Particular solutions in a convex heptagon

The vertices are A(0, 0), B(8, 0), C(10, 1), D(10, 4), E(8, 8), F(2, 6) and G(0, 5), anticlockwise. Enclose the lowest eigenvalues of the continuum −∇² with hard walls.

Bounds are rounded outwards (lower ones down, upper ones up), and the relative error ε is rounded up.

In polar coordinates about a corner, with θ = 0 on the next side and continuous across the polygon, write [ν] = J_ν(0.563r) sin νθ. If ν is a multiple of 180°/angle, this vanishes on both adjacent sides. The sum u of the terms below solves −∇²u = 0.563²u exactly, and is fitted to be small on the walls. Every fit starts from an accurate finite-element estimate of the level.

corner | angle | terms | r, θ at (5.5, 3.5) | value there
A | 90° | 0.42[2] | 6.519, 32.5° | 0.1649
B | 153.43° | −0.04[1.173] + 0.74[2.346] + 0.13[3.519] | 4.301, 99.0° | −0.2271
C | 116.57° | −0.16[1.544] − 0.37[3.088] | 5.148, 60.9° | −0.0650
D | 153.43° | 0.24[1.173] + 0.12[2.346] | 4.528, 69.8° | 0.1350
E | 98.13° | 1.66[1.834] | 5.148, 42.5° | 0.8082
F | 171.87° | −0.42[1.047] + 1.02[2.095] − 0.33[3.142] | 4.301, 117.9° | −0.5803
G | 116.57° | 1.11[1.544] − 1.28[3.088] | 5.701, 74.7° | 0.7695

side | u at its midpoint, corner by corner | proved bound on its size along the side
AB | 0.078 − 0.037 − 0.063 + 0.131 − 0.104 = 0.005 | 0.025
BC | 0.001 + 0.023 + 0.221 + 0.036 − 0.245 = 0.036 | 0.038
CD | −0.039 + 0.132 + 0.163 − 0.126 − 0.100 = 0.030 | 0.032
DE | −0.101 + 0.261 − 0.081 − 0.366 + 0.308 = 0.021 | 0.026
EF | 0.0402 − 0.1492 − 0.1415 + 0.0994 + 0.1642 = 0.0131 | 0.015
FG | 0.0717 − 0.0892 + 0.0716 − 0.0523 + 0.0167 = 0.0185 | 0.020
GA | −0.0809 + 0.1205 − 0.0814 − 0.1399 + 0.1885 = 0.0068 | 0.0086

On the disc of radius 3.45 about (5.5, 3.5), the angular mean of u is 1.005 J₀(0.563r), whose square integrates to 1.005²π×3.45²(J₀² + J₁²), with J₀ = 0.257 and J₁ = 0.580 at the rim. So ‖u‖ ≥ 3.89. Then ε = (wall maximum)√area/‖u‖ ≤ 0.038√64/3.89 ≤ 0.079, and Moler–Payne puts a level between 0.563²/(1 ± ε), in [0.293, 0.345]. It is λ₁, since finite elements prove λ₂ ≥ 0.640. Longer sums, with the wavenumber refitted, give:

terms | relative error ε | lower | upper | time
16 | 0.056 | 0.301 | 0.338 | 0.2 s
24 | 0.0063 | 0.3176 | 0.3218 | 0.4 s
32 | 7.1×10⁻⁵ | 0.319699 | 0.319745 | 0.4 s
40 | 1.2×10⁻⁵ | 0.3197178 | 0.3197256 | 0.5 s
48 | 1.1×10⁻⁶ | 0.31972136 | 0.31972207 | 0.7 s

With one corner left out and all 32 terms placed at the others, ε is 0.019 without B (ν = 1.173), 0.019 without D (ν = 1.173), 0.011 without F (ν = 1.047), 0.0079 without C (ν = 1.544), 0.0073 without G (ν = 1.544), 0.0023 without E (ν = 1.834) and 0.00054 without A (ν = 2).

Higher levels are enclosed in the same way, and numbered by finite-element bounds on their neighbours.

level | the one before ≤ | the next ≥ | ε, 48 terms | enclosure
2 | 0.320 | 0.928 | 6.8×10⁻⁶ | 0.6456617 to 0.6456706
3 | 0.646 | 1.14 | 1.7×10⁻⁵ | 0.938579 to 0.938612
4 | 0.939 | 1.33 | 1.5×10⁻⁵ | 1.164132 to 1.164168